A moment hierarchy for spins 1 on a triangulated polyhedron with 15 vertices

All 15 sites have spin s = 1. H = Σ J Sᵢ·Sⱼ over 39 bonds:
J = 1 on the path 1–2–…–15, 1–6, 1–7, 1–8, 2–5, 2–6, 2–8, 3–5, 3–8, 3–9, 4–9, 4–10, 5–10, 5–11, 6–11, 6–12, 7–12, 7–13, 8–13, 9–13, 9–14, 10–14, 11–14, 11–15, 12–15, 13–15
It has 1.4×10⁷ states and 6 site symmetries. Enclose its ground-state energy E₀.

Bounds are rounded outwards (lower ones down, upper ones up). Gaps and percentages come from the printed bounds.

Luttinger–Tisza. As a matrix, J + diag(μ) ⪰ 0 for μ = 1.53 on {1,4,15}, 2.42 on {2,3,7,10,12,14} and 2.59 on {5,6,8,9,11,13}. Then H + ½Σ μSᵢ² is a sum of squares, and E₀ ≥ −½Σ μ s(s+1) = −½(3×1.53×2 + 6×2.42×2 + 6×2.59×2) ≥ −34.650. With s² instead, unentangled states have ⟨H⟩ ≥ −17.325.

Or split H into solvable pieces and their symmetry images, and add up the minima. S(A) sums the spins on the sites A:
  0.25 S(1,2,6)² ≥ 0; likewise S(1,7,8)², S(3,4,9)², S(4,5,10)², S(11,12,15)² and S(13,14,15)²
  0.25 S(1,2,8)² ≥ 0; likewise S(1,6,7)², S(3,4,5)², S(4,9,10)², S(11,14,15)² and S(12,13,15)²
  0.25 S(2,3,5)² ≥ 0; likewise S(2,3,8)², S(6,7,12)², S(7,12,13)², S(9,10,14)² and S(10,11,14)²
  0.25 S(2,5,6)² ≥ 0; likewise S(3,8,9)², S(5,10,11)², S(6,11,12)², S(7,8,13)² and S(9,13,14)²
  0.25 S(5,6,11)² ≥ 0; likewise S(8,9,13)²
Pairs in several pieces get their full J: 2×0.5 = 1 on 1–2, 1–6, 2–3, 2–5, 2–6, 2–8, 5–6 (and pairs equivalent by symmetry). Subtract the squares' s(s+1) terms, 19.5×2 = 39. So E₀ ≥ −39.

From above, couple spins of sizes a and b to c (a ⊗ b → c), step by step. In a coupled state Sᵢ acts as gᵢS(A) (projection theorem), with g = 1 at first. Joining A to B adds the energy K times the product S(A)·S(B), where K = Σ J gᵢgⱼ over the bonds between them:
  Align S(2,7) to 2: g = 1/2.
  Align S(3,10) to 2: g = 1/2.
  Align S(5,9) to 2: g = 1/2.
  Align S(6,8) to 2: g = 1/2.
  Align S(11,13) to 2: g = 1/2.
  Align S(12,14) to 2: g = 1/2.
  S(3,10) with S₄, 2 ⊗ 1 → 2: product (6 − 6 − 2)/2 = −1, K = 2×1×(1/2) = 1, energy −1; g scales by (6 − 1)/6 = 5/6 and 1/6.
  S(2,7) with S(6,8), 2 ⊗ 2 → 1: product (2 − 6 − 6)/2 = −5, K = 4×1×(1/2)×(1/2) = 1, energy −5; g scales by 1/2 and 1/2.
  S(11,13) with S₁₅, 2 ⊗ 1 → 2: product (6 − 6 − 2)/2 = −1, K = 2×1×(1/2) = 1, energy −1; g scales by (6 − 1)/6 = 5/6 and 1/6.
  S(3,4,10) with S(5,9), 2 ⊗ 2 → 0: product (0 − 6 − 6)/2 = −6, K = 4×1×(5/12)×(1/2) + 2×1×(1/6)×(1/2) = 1, energy −6.
  S(11,13,15) with S(12,14), 2 ⊗ 2 → 0: product (0 − 6 − 6)/2 = −6, K = 4×1×(5/12)×(1/2) + 2×1×(1/6)×(1/2) = 1, energy −6.
  S₁ with S(2,6,7,8), 1 ⊗ 1 → 0: product (0 − 2 − 2)/2 = −2, K = 4×1×(1/4) = 1, energy −2.
So E₀ ≤ −2×1 − 5 − 2×6 − 2 = −21, with S = 0.

Matrix-product states of spin 0 keeping 10, 30, 100 and 300 multiplets (8 s) certify E₀ ≤ −22.799, −23.267, −23.435 and −23.452. From below, minimize ⟨H⟩ over moments that obey ⟨O†O⟩ ≥ 0 for O in a growing span of operators, and two commutator conditions that any ground state meets. Quadratics are Sᵢ·Sⱼ, Sᵢ×Sⱼ and the symmetric traceless tensors SᵢᵃSⱼᵇ (also with i = j). Gaps are relative to the best trial energy, −23.452:
  the identity and the 15 spins, which is Luttinger–Tisza with the best μ (21 moments, <0.1 s): E₀ ≥ −34.568, gap 47%
  + quadratics on the 39 bonds (431 moments, 0.2 s): E₀ ≥ −25.654, gap 9.4%
  + quadratics on 90 pairs within distance 2 (970 moments, 2 s): E₀ ≥ −25.145, gap 7.2%
  + quadratics on all 105 pairs (987 moments, 2 s): E₀ ≥ −25.132, gap 7.2%
  + ⟨[H, Sᵢ·Sⱼ×Sₖ]⟩ = 0 (987 moments, 2 s): E₀ ≥ −25.105, gap 7.0%
  + ⟨[O†, [H, O]]⟩ ≥ 0 (987 moments, 7 s): E₀ ≥ −24.898, gap 6.2%
So −1.6599 ≤ E₀/15 ≤ −1.5634. Entanglement gains at least −17.325 + 23.452 = 6.127, and the enclosure's width, 1.446, is 24% of that.

The quadratics gain 9.436 in reaching −25.132. That bound falls to −26.385 (13% of the gain lost) without Sᵢ·Sⱼ, falls to −30.753 (60% of the gain lost) without Sᵢ×Sⱼ and falls to −25.138 (under 1% of the gain lost) without the tensors.

Uncertified mean ⟨Sᵢ·Sⱼ⟩ in the last relaxation (trial state in brackets), for 48 of the 105 pairs:
  distance 1: −0.852 (−0.933) on 6 pairs like 1–2, −0.488 (−0.310) on 6 pairs like 1–6, −0.753 (−0.631) on 3 pairs like 2–3, −0.434 (−0.361) on 6 pairs like 2–5, −0.704 (−0.724) on 6 pairs like 2–6, −0.651 (−0.660) on 6 pairs like 2–8, −0.644 (−0.605) on 6 pairs like 5–6
  distance 2: 0.463 (0.319) on 6 pairs like 1–3
  distance 3: −0.499 (−0.283) on 3 pairs like 1–4
The pieces' gap of 66% arises as the trial state's unrounded correlations give 0.25 S(1,2,6)² ≈ 0.52 against 0, 0.25 S(1,2,8)² ≈ 0.55 against 0, 0.25 S(2,3,5)² ≈ 0.67 against 0, 0.25 S(2,5,6)² ≈ 0.65 against 0 and 0.25 S(5,6,11)² ≈ 0.59 against 0.

With ⟨H⟩ at most the trial energy, quadratics and commutators certify that in any ground state ⟨Sᵢ·Sⱼ⟩, averaged over the 6 pairs like 1–6, is in [−1.273, 0.603], which leaves its sign open. Likewise S(S+1) ≤ 6.8, so the total spin is at most 2.